⁵¹Mn in the d3/2–f7/2 shell model with a contact force

⁵¹Mn is modelled as nine protons and ten neutrons outside an inert ³²S core, in the finite basis of the orbits 0d3/2 and 0f7/2 at ε = 0 and 2.9 MeV. They interact only through the contact force −C b³ δ(r₁ − r₂), for oscillator orbitals of length b, with C = 100 MeV for pairs of isospin 0 and 80 MeV for isospin 1. Bound the ground-state energy E, the lowest of 1,362 levels.

Bounds are rounded outwards (lower ones down, upper ones up). Gaps come from the printed numbers.

Diagonal elements of the interaction V, in MeV:
d3/2–d3/2, J = 0…3: −2.67, −2.00, −0.53, −2.00
d3/2–f7/2, J = 2…5: −4.49, −1.50, −1.00, −1.90 (T = 0) and 0, −0.40, 0, −1.27 (T = 1)
f7/2–f7/2, J = 0…7: −3.89, −2.55, −0.93, −1.20, −0.45, −1.14, −0.23, −1.98
Between J = 0 pairs in d3/2, f7/2, V ≈ [−2.67, −2.96; −2.96, −3.89].

Average over all determinants of protons (d3/2)⁴ (f7/2)⁵, neutrons (d3/2)⁴ (f7/2)⁶. Pair counts times means of the unrounded V, isospin 0 then 1, are 10·(−2.000) + 18·(−0.889) for d3/2–d3/2, 22·(−1.964) + 66·(−0.524) for d3/2–f7/2 and 16.875·(−1.621) + 38.125·(−0.556) for f7/2–f7/2. With Σε = 31.9, this centroid gives E ≤ −130.44.

H is the sum over 171 pairs of V + (ε₁ + ε₂)/18, whose lowest eigenvalues, with their (J, T), are at least −6.116 (0⁺, 1), −4.329 (2⁻, 0), −3.924 (1⁺, 0), −2.274 (3⁺, 0) and −1.744 (5⁻, 0). So E ≥ 171·(−6.116) ≥ −1045.84. By Sasaki's bound one pair state holds at most (19 − 1)/2 = 9 pairs, so filling the multiplets gives E ≥ 27·(−6.116) + 45·(−4.329) + 27·(−3.924) + 63·(−2.274) + 9·(−1.744) ≥ −624.85.

Minimizing ⟨H⟩ over two-body density matrices that obey necessary conditions gives a lower bound. Coupled to good angular momentum, the matrix has 24 entries, with ⟨T²⟩ ≥ 3/4. D, Q and G require ⟨O†O⟩ ≥ 0 for O = aa, a†a† and a†a, and T1 and T2 require ⟨O†O + OO†⟩ ≥ 0 for a†a†a† and a†a†a, in blocks labelled by the rank, parity and isospin of O. Where a row's optimum clearly violates a block not yet imposed, one is named.
conditions | blocks, largest size | E ≥ | gap | violated eigenvalue | time
D | 16, 2 | −1045.71 | 10104% | G(1⁺, 0): −17 | 10 ms
DQ | 32, 2 | −175.64 | 404% | G(1⁺, 0): −0.74 | 20 ms
DG | 40, 2 | −147.02 | 85% | Q(5⁺, 0): −0.18 | 30 ms
DQG | 56, 2 | −145.06 | 63% | T2(9/2⁻, 1/2): −0.066 | 40 ms
+T1 | 89, 7 | −145.06 | 63% | T2(9/2⁻, 1/2): −0.066 | 80 ms
+T2 | 128, 20 | −142.55 | 35% | – | 0.3 s
From above, Hartree–Fock (0.2 s) gives −135.07 and diagonalization in the better parity sector (678 states, 0.2 s) gives −139.41. So −142.55 ≤ E ≤ −139.41 MeV, with the lower bound from the +T2 row, whose own certificate isn't printed. Gaps to that upper bound are shares of 8.97 MeV, the trial state's gain below the centroid.

In the trial state, the DQG certificate's squares make up its gap of 5.65 MeV (G 76%, Q 24%). Of its 24 G blocks, these matter most. Listed, from unrounded values, are the lowest eigenvalue at the DQ optimum, the MeV lost if the block is dropped, its squares' value in the trial state, and the main transitions in its leading square.
block | eigenvalue | loss | value | transitions
(1⁺, 0) | −0.74 | 3.1 | 0.73 | 99% d3/2→d3/2
(3⁺, 0) | −0.74 | 1.6 | 0.85 | 77% f7/2→f7/2, 23% d3/2→d3/2
(5⁺, 0) | −0.74 | 1.2 | 0.75 | 100% f7/2→f7/2
(5⁻, 0) | −0.54 | 0.48 | 0.36 | 73% f7/2→d3/2, 27% d3/2→f7/2
(1⁺, 1) | −0.08 | 0.36 | 1.35 | 60% f7/2→f7/2, 40% d3/2→d3/2
(7⁺, 0) | −0.74 | 0.026 | 0.13 | 100% f7/2→f7/2
(4⁻, 0) | −0.54 | 0.0098 | 0.06 | 81% f7/2→d3/2, 19% d3/2→f7/2
(2⁻, 0) | −0.54 | 0.0097 | 0.04 | 83% f7/2→d3/2, 17% d3/2→f7/2

The orbits' occupations (uncertified), and the number of pairs in the fullest J = 0 isotriplet, with I the total spin:
optimum | d3/2 | f7/2 | pairs | ⟨I²⟩
DQ | 6.93 | 12.07 | 11.68 | −197.8
DQG | 7.38 | 11.62 | 4.10 | 0.0
+T1 | 7.38 | 11.62 | 4.10 | 0.0
+T2 | 7.58 | 11.42 | 3.80 | 0.7
Hartree–Fock | 8.00 | 11.00 | 3.00 | 22.3
diagonalization | 7.72 | 11.28 | 3.38 | 15.8

Neighbouring nuclei, with the same H, have these two lower bounds and upper bound:
nucleus | DQG | +T2, proton number fixed exactly | E ≤
⁴⁹Mn | −124.26 | −119.82 | −116.88
⁵⁰Mn | −135.33 | −131.66 | −128.87
⁵¹Mn | −145.06 | −142.15 | −139.41
⁵²Mn | −153.98 | −150.99 | −148.16
For ⁵¹Mn itself, fixing the proton number sharpens the result to E ≥ −142.15 MeV. Removing a neutron from ⁵¹Mn changes E by 7.75 to 13.28 MeV. E(⁵⁰Mn) + E(⁵²Mn) − 2E(⁵¹Mn) is between −3.83 and 7.27, which leaves its sign open.